A strict-correlation bound on the ground state of two electrons hopping on 6 sites of a simple cubic lattice

A finite lattice model has two spin-polarized electrons, at most one per site. The sites are A (1,0,0), B (1,1,0), C (0,2,0), D (1,2,0), E (1,1,1), F (1,2,1). The softened Coulomb pair energy 200/√(r² + 1) is rounded to w = 141, 115, 100, 89, 82 at squared distances r² = 1, 2, 3, 4, 5. A uniform field, adding 7 per unit of the first coordinate, gives the rounded site energies v = A 7, B 7, C 0, D 7, E 7, F 7. With n_i counting the particles on site i, the Hamiltonian is Ĥ = T + Σ v_i n_i + W, where W is the total repulsion and T hops with amplitude −t = −20 along the bonds AB, BD, BE, CD, DF, EF. E₀ is its lowest eigenvalue.

Bounds are rounded outwards (lower ones down, upper ones up). Gaps come from the printed numbers.

The pair energies are
    B   C   D   E   F
A 141  82  89 115  82
B     115 141 141 115
C         141 100 115
D             115 141
E                 141

Upper bounds. Without hopping, the best configuration (list of occupied sites) is AC, with repulsion 82 and site energy 7, so E₀ ≤ 89. A trial vector from diagonalizing 15 states gives E₀ ≤ 54.63, with ⟨n⟩ = A 0.76, B 0.20, C 0.35, D 0.35, E 0.08, F 0.25 (rounding makes them total 1.99). Gaps are relative to the 34.37 that hopping gains.

Lower bounds. For any potential u, Ĥ = (T + Σ (v_i + u_i) n_i) + (W − Σ u_i n_i). The first part describes free fermions, and is at least the sum of its lowest filled levels, which are rounded down here. The second is classical, and is at least its minimum over the 15 configurations.
1. Take u = 0. The filled levels sum to −38.39 − 11.58 = −49.97. The classical minimum is 82, at AC (tied with AF). So E₀ ≥ 32.03 (gap 66%).
2. Take u = −v, which leaves bare hopping. The filled levels sum to −44.94 − 16.04 = −60.98. The classical minimum is 82 + 7 = 89, at AC. So E₀ ≥ 28.02 (gap 77%).
3. Take the mean field of the trial occupations, Σ_{j≠i} w_ij ⟨n_j⟩, rounded and shifted: u = (0, 119, 53, 72, 108, 68). The filled levels sum to 3.41 + 36.76 = 40.17. The classical minimum is 141 − 227 = −86, at BE. So E₀ ≥ −45.83 (gap 292%).
4. Maximize over u, which is Kohn–Sham theory with the strictly correlated functional, and round: u = (0, 33, 8, 15, 18, 8). The filled levels sum to −22.46 − 1.60 = −24.06. The classical minimum is 82 − 8 = 74, at AC (tied with AD, AF, BC, BF and CE). So E₀ ≥ 49.94 (gap 14%).

Before u is rounded, mixtures of the free ground states and of the classical minima share one density, A 0.60, B 0.24, C 0.39, D 0.36, E 0.16, F 0.24 (uncertified; rounding makes them total 1.99). The determinant of the filled levels is itself a trial state, with energy at most 57.6. The gap of 4.69 has two sources: the trial vector lies 1.63 above step 4's sum of levels and 3.06 above its classical minimum. Eight of the vector's likeliest configurations are
configuration | repulsion W | Σu | W − Σu above its minimum | probability
AD | 89 | 15 | 0 | 0.284
AC | 82 | 8 | 0 | 0.227
AF | 82 | 8 | 0 | 0.198
BC | 115 | 41 | 0 | 0.081
BD | 141 | 48 | 19 | 0.052
BF | 115 | 41 | 0 | 0.046
CE | 100 | 26 | 0 | 0.032
AE | 115 | 18 | 23 | 0.030

Changing the hopping, with u optimized anew and each gap relative to that hopping's gain:
t | E₀ ≥, with u = 0 | E₀ ≥, best u | E₀ ≤ | gap
3 | 81.7 | 88.0339 | 88.0543 | 2.2%
8 | 67.7 | 80.94 | 81.94 | 14%
20 | 32.0 | 49.94 | 54.63 | 14%
30 | 1.7 | 20.99 | 27.25 | 10%
80 | −150.4 | −129.37 | −121.00 | 4.0%
300 | −821.1 | −798.59 | −789.94 | 0.98%